The terms of spin 1 of d⁶ with contact repulsion: a test of Hund's first rule by pair counting

Six spin-½ fermions occupy the 10 states of one l = 2 shell, without spin–orbit coupling. With n_λ the number of pairs of orbital angular momentum λ,
H = 100 n₀ + 29 n₂ + 29 n₄,
scaled and rounded from a contact repulsion. Bound E, the lowest of the seven terms of spin 1, and compare it with the term that Hund's rules pick.

Bounds are rounded outwards (lower ones down, upper ones up). The percentage comes from the printed numbers.

Hund's term ⁵D occurs once and contains the determinant with m = 2, …, −2 up and m = 2 down. That has n₀ = 1/5, n₁ = 18/5, n₂ = 1, n₃ = 42/5 and n₄ = 9/5, so E(⁵D) = 101.2. Likewise m = 2, 1, 0, −1 up and m = 2, 1 down is a ³H state with n₀ = 1/5, n₁ = 12/5, n₂ = 9/7, n₃ = 38/5 and n₄ = 123/35, so E ≤ 159.2.

Minimizing ⟨H⟩ over mean n_λ ≥ 0, under conditions that every state obeys, bounds E from below. Of the 15 pairs, spin 1 makes Y = n₁ + n₃ = S(S + 1)/2 + 3·6·4/8 = 10 triplets. So E ≥ 145.0, at n₁ = 10 and n₂ = 5. The squares of the charge and spin multipoles of rank k ≤ 4 can't be negative: G_k = 6 + 2 Σ R_k n_λ ≥ 0 and G′_k = 18 + 2 (Σ_(λ odd) − 3 Σ_(λ even)) R_k n_λ ≥ 0, with the 6j symbol R_k = 5(−1)^λ{2 2 λ; 2 2 k}. The four holes form pairs too. In a channel of w = 2λ + 1 (singlet) or 3(2λ + 1) (triplet) states, reordering the operators counts h_λ = n_λ + w(1 − 2·6/10) ≥ 0 of them, so n₀ ≥ 1/5, n₁ ≥ 9/5, n₂ ≥ 1, n₃ ≥ 21/5 and n₄ ≥ 9/5. With v particles unpaired (the seniority), the quasi-spin Casimir gives n₀ = (6 − v)(6 − v)/20. The levels divide into 2 with v = 2 and 5 with v = 4, so n₀ ≤ 4/5.

Each step imposes the violated condition that raises the bound most. Only the closest runners-up are named.
1. Imposing n₀ ≥ 1/5 gives E ≥ 159.2, at n₀ = 1/5, n₁ = 10 and n₂ = 24/5. In its place, n₃ ≥ 21/5 would give no gain, n₄ ≥ 9/5 would give no gain and G₁ (which was −16) would give no gain.
2. Imposing n₃ ≥ 21/5 gains nothing, but moves the minimum to n₀ = 1/5, n₁ = 29/5, n₂ = 24/5 and n₃ = 21/5.
3. Imposing n₄ ≥ 9/5 gains nothing, but moves the minimum to n₀ = 1/5, n₁ = 29/5, n₂ = 3, n₃ = 21/5 and n₄ = 9/5.
4. G₁ = 6 − (6 n₀ + 5 n₁ + 3 n₂ − 4 n₄)/3 is −14/3 there. Imposing G₁ ≥ 0 gains nothing, but moves the minimum to n₀ = 1/5, n₁ = 3, n₂ = 3, n₃ = 7 and n₄ = 9/5.
Now all 14 hold. The linear program's multipliers give a certificate, in which no term after the first is negative in this sector. Using Σ n_λ = 15,
H = 159.2 + 71 h₀ − 29 (Y − 10) ≥ 159.2.

The best S = 1 vector in 8 determinants, with n_λ ≈ 0.20, 3.39, 1.99, 6.61, 2.81, gives E ≤ 159.2, so the linear program (1 ms) is sharp up to rounding. The sum rules alone missed by 24% of 58.0, that vector's distance to ⁵D.
So 58.0 ≤ E − E(⁵D) ≤ 58.0. The terms of spin 1 obey Hund's first rule, as the sum rules already show.

Lower and upper bounds on the lowest term of each spin, measured from ⁵D:
S | how many | linear program | at most
2 | 1 | 0.0 | 0.0
1 | 7 | 58.0 | 58.0
0 | 8 | 87.0 | 87.1
The ground state has S = 2, and a change of spin costs at least 58.0.